²²O in the d5/2–s1/2–d3/2 shell model with a contact force

²²O is modelled as six neutrons outside an inert ¹⁶O core, in the finite basis of the orbits 0d5/2, 1s1/2 and 0d3/2 at ε = 0, 0.9 and 5.1 MeV. They interact only through the contact force −C b³ δ(r₁ − r₂), for oscillator orbitals of length b, with C = 60 MeV. Bound the ground-state energy E, the lowest of 142 levels.

Bounds are rounded outwards (lower ones down, upper ones up). Gaps come from the printed numbers, and each set of other percentages is rounded to sum to 100%, counting any unlisted rest.

Diagonal elements of the interaction V, in MeV:
d5/2–d5/2, J = 0, 2, 4: −3.00, −0.69, −0.29
d5/2–s1/2, J = 2, 3: −0.71, 0
d5/2–d3/2, J = 1…4: 0, −0.34, 0, −1.14
s1/2–s1/2, J = 0: −2.44
s1/2–d3/2, J = 1, 2: 0, −0.48
d3/2–d3/2, J = 0, 2: −2.00, −0.40
Between J = 0 pairs in d5/2, s1/2, d3/2, V ≈ [−3.00, −1.03, −2.45; −1.03, −2.44, −0.84; −2.45, −0.84, −2.00].

Average over all determinants of (d5/2)⁶. Pair counts times means of the unrounded V are 15·(−0.600) for d5/2–d5/2. With Σε = 0, this centroid gives E ≤ −9.00.

H is the sum over 15 pairs of V + (ε₁ + ε₂)/5, whose lowest eigenvalues are at least −4.961 (J = 0), −1.690 (J = 2), −1.500 (J = 0) and −0.782 (J = 4). So E ≥ 15·(−4.961) ≥ −74.42. By Yang's bound one pair state holds at most 6·8/(2·12) = 2 pairs, so filling the multiplets gives E ≥ 2·(−4.961) + 10·(−1.690) + 2·(−1.500) + 1·(−0.782) ≥ −30.61.

Minimizing ⟨H⟩ over two-body density matrices that obey necessary conditions gives a lower bound. Coupled to good angular momentum, the matrix has 30 entries. D, Q and G require ⟨O†O⟩ ≥ 0 for O = aa, a†a† and a†a, and T1 and T2 require ⟨O†O + OO†⟩ ≥ 0 for a†a†a† and a†a†a, in blocks labelled by the rank of O. Where a row's optimum clearly violates a block not yet imposed, one is named.
conditions | blocks, largest size | E ≥ | gap | violated eigenvalue | time
D | 5, 5 | −74.411 | 2885% | G(1): −2.5 | 20 ms
DQ | 10, 5 | −72.385 | 2793% | G(1): −2.0 | 20 ms
DG | 11, 8 | −11.323 | 6.0% | T2(3/2): −0.022 | 50 ms
DQG | 16, 8 | −11.323 | 6.0% | T2(3/2): −0.022 | 50 ms
+T1 | 22, 10 | −11.295 | 4.7% | T2(5/2): −0.013 | 80 ms
+T2 | 29, 32 | −11.205 | 0.64% | – | 0.2 s
From above, Hartree–Fock (60 ms) gives −9.000, seniority 0 (6 states, 3 ms) gives −11.156 and diagonalization (142 states, 20 ms) gives −11.191. So −11.205 ≤ E ≤ −11.191 MeV, with the lower bound from the +T2 row, whose own certificate isn't printed. Gaps to that upper bound are shares of 2.191 MeV, the trial state's gain below the centroid.

In the trial state, the DQG certificate's squares make up its gap of 0.132 MeV (G 74%, D 26%). Of its 6 G blocks, these matter most. Listed, from unrounded values, are the lowest eigenvalue at the DQ optimum, the MeV lost if the block is dropped, its squares' value in the trial state, and the main transitions in its leading square.
block | eigenvalue | loss | value | transitions
(1) | −2.00 | 9.2 | 0.03 | 68% d3/2→d5/2, 11% d5/2→d5/2, 9% d3/2→d3/2
(3) | −2.00 | 0.19 | 0.03 | 44% d3/2→d3/2, 39% d3/2→d5/2, 10% d5/2→d5/2
(2) | −2.00 | 0.046 | 0.03 | 53% d3/2→s1/2, 30% s1/2→d5/2, 11% d5/2→s1/2

The orbits' occupations (uncertified), and the number of pairs in the fullest J = 0 state, with I the total spin:
optimum | d5/2 | s1/2 | d3/2 | pairs | ⟨I²⟩
DQ | 3.00 | 1.00 | 2.00 | 15.00 | −138.0
DQG | 4.79 | 0.96 | 0.25 | 1.54 | 0.0
+T1 | 4.78 | 0.97 | 0.25 | 1.56 | 0.0
+T2 | 4.75 | 1.01 | 0.24 | 1.55 | 0.02
Hartree–Fock | 6.00 | 0 | 0 | 1.00 | 0
seniority 0 | 4.72 | 1.04 | 0.24 | 1.57 | 0
diagonalization | 4.74 | 1.02 | 0.24 | 1.56 | 0

With ⟨H⟩ ≤ −11.19 added, the last rung proves that the lowest state has, on average, 4.59 to 4.91 nucleons in d5/2, 0.85 to 1.17 in s1/2 and 0.18 to 0.30 in d3/2. So d5/2 holds at least 1.09 fewer than the 6 of simple filling.